Weighted Anderson clusters for the spin-½ Heisenberg ladder with alternating rungs

Each cell n ∈ ℤ has spins aₙ, bₙ, cₙ and dₙ of length ½ (ħ = 1), and

H = Σₙ [aₙ·cₙ + bₙ·dₙ + cₙ·aₙ₊₁ + dₙ·bₙ₊₁ + 0.75 aₙ·bₙ − cₙ·dₙ].

Bound the ground-state energy per cell, e, by sharing each coupling among its copies in a finite cluster, equally and then optimally.

Gaps come from the printed, rounded bounds.

If the translates of K add up to H, then e is at least K's lowest level. All bounds are verified and rounded outwards. On the consecutive sites b₁, c₁, d₁, a₂, b₂, c₂ (written b₁…c₂), equal shares give

K = a₂·c₂ + b₁·d₁ + c₁·a₂ + d₁·b₂ + (3/4) a₂·b₂ − c₁·d₁.

The sectors of K begin at −2.085 for total spin 0 (5 multiplets), −2.100 for 1 (9), −0.908 for 2 (5) and 0.9375 for 3 (1). So e ≥ −2.100.

On a₁…c₂, equal shares give

K = (1/2) (a₁·c₁ + a₂·c₂) + b₁·d₁ + c₁·a₂ + d₁·b₂ + (3/8) (a₁·b₁ + a₂·b₂) − c₁·d₁.

The sectors of K begin at −2.118 for total spin ½ (14 multiplets), −1.800 for 3/2 (14), −0.491 for 5/2 (6) and 0.9375 for 7/2 (1). So e ≥ −2.118.

The lowest multiplet has ⟨a₁·c₁⟩ = −0.330 and ⟨a₂·c₂⟩ = −0.345; ⟨a₁·b₁⟩ = −0.41 and ⟨a₂·b₂⟩ = −0.12. To first order, moving part of a positive coupling to a copy with a higher mean raises the level, though the joint optimum need not follow this for every copy. Optimizing and rounding gives

K = 0.25 a₁·c₁ + 0.75 a₂·c₂ + b₁·d₁ + c₁·a₂ + d₁·b₂ + 0.15 a₁·b₁ + 0.6 a₂·b₂ − c₁·d₁.

The sectors of K begin at −2.0881 for total spin ½, −1.910 for 3/2, −0.644 for 5/2 and 0.9375 for 7/2. So e ≥ −2.089.

Matrix-product states of bond dimension χ give e ≤ −1.447 (χ = 2), −1.772 (χ = 4), −1.805 (χ = 8), −1.825 (χ = 16), −1.828 (χ = 32) and −1.829 (χ = 48). For 12 of the 32 clusters tried, picked by their results, the table has the lower bound with equal shares, that level's total spin, and the bound with optimized shares. A gap is the distance to −1.829 as a fraction of |e| ≈ 1.829.

cluster | spins | states | equal shares | total spin | gap | optimized | gap | time
b₁…c₂ | 6 | 64 | −2.100 | 1 | 15% | −2.100 | 15% | 0.01 s
b₁…d₂ | 7 | 128 | −2.069 | ½ | 13% | −2.064 | 13% | 0.04 s
a₁…d₂ | 8 | 256 | −2.101 | 1 | 15% | −2.023 | 11% | 0.06 s
c₁…c₃ | 9 | 512 | −2.039 | ½ | 11% | −1.984 | 8.5% | 0.07 s
c₁…d₃ | 10 | 1024 | −1.997 | 1 | 9.2% | −1.932 | 5.6% | 0.1 s
b₁…d₃ | 11 | 2048 | −1.974 | ½ | 7.9% | −1.921 | 5.0% | 0.2 s
a₁…d₃ | 12 | 4096 | −2.018 | 1 | 10% | −1.909 | 4.4% | 0.2 s
b₁…a₄ | 12 | 4096 | −1.964 | 0 | 7.4% | −1.918 | 4.9% | 0.4 s
c₁…b₄ | 12 | 4096 | −2.018 | 1 | 10% | −1.909 | 4.4% | 0.2 s
d₁…c₄ | 12 | 4096 | −1.977 | 0 | 8.1% | −1.928 | 5.4% | 0.4 s
c₁…c₄ | 13 | 8192 | −1.969 | ½ | 7.7% | −1.899 | 3.8% | 0.6 s
c₁…d₄ | 14 | 16384 | −1.947 | 1 | 6.5% | −1.881 | 2.8% | 2 s

So −1.881 ≤ e ≤ −1.829. The lower bound comes from the row c₁…d₄, whose shares are listed below. Optimized, c₁…d₃ already beats the −1.947 of 14 spins with equal shares. On b₁…d₃ optimizing gains 0.053. With the rest kept equal, reweighting aₙ·cₙ, bₙ·dₙ, cₙ·aₙ₊₁ and dₙ·bₙ₊₁ alone recovers 74% of the unrounded gain; aₙ·bₙ alone, 0.1%; cₙ·dₙ alone, 1% (separate gains need not add up).

On c₁…d₄, the rounded shares below, listed from left to right, prove e ≥ −1.881. At the optimum, some state of the lowest level gives all copies of a term one mean. The means are uncertified.

term | copies' means at equal shares | new shares | common mean at the optimum | trial state
aₙ·cₙ | −0.35, −0.46, −0.60 | 0.35, 0.51, 0.14 | −0.447 | −0.349
bₙ·dₙ | −0.35, −0.46, −0.60 | 0.35, 0.51, 0.14 | −0.447 | −0.502
cₙ·aₙ₊₁ | −0.60, −0.46, −0.35 | 0.14, 0.51, 0.35 | −0.447 | −0.502
dₙ·bₙ₊₁ | −0.60, −0.46, −0.35 | 0.14, 0.51, 0.35 | −0.447 | −0.349
aₙ·bₙ | 0.01, 0.003, 0.01 | 0.19, 0.37, 0.19 | −0.039 | −0.094
cₙ·dₙ | 0.08, 0.08, 0.08, 0.08 | −0.1, −0.4, −0.4, −0.1 | 0.064 | 0.057

Periodic rings have the uncertified energies per cell −2.0206 for 2 cells (below [−1.881, −1.829]), −1.8988 for 3 (below) and −1.8619 for 4 (inside).

With coupling J on cₙ·dₙ, the cluster a₁…c₂ has these rounded best shares. The upper bounds use χ ≤ 16.

J | equal-share bound | shares of aₙ·cₙ | aₙ·bₙ | e ≥ | e ≤
−0.25 | −2.126 | 0.2, 0.8 | 0.1, 0.65 | −2.087 | −1.841
−0.5 | −2.114 | 0.2, 0.8 | 0.1, 0.65 | −2.077 | −1.821
−1.5 | −2.153 | 0.3, 0.7 | 0.2, 0.55 | −2.130 | −1.868
−2 | −2.209 | 0.5, 0.5 | 0.25, 0.5 | −2.192 | −1.942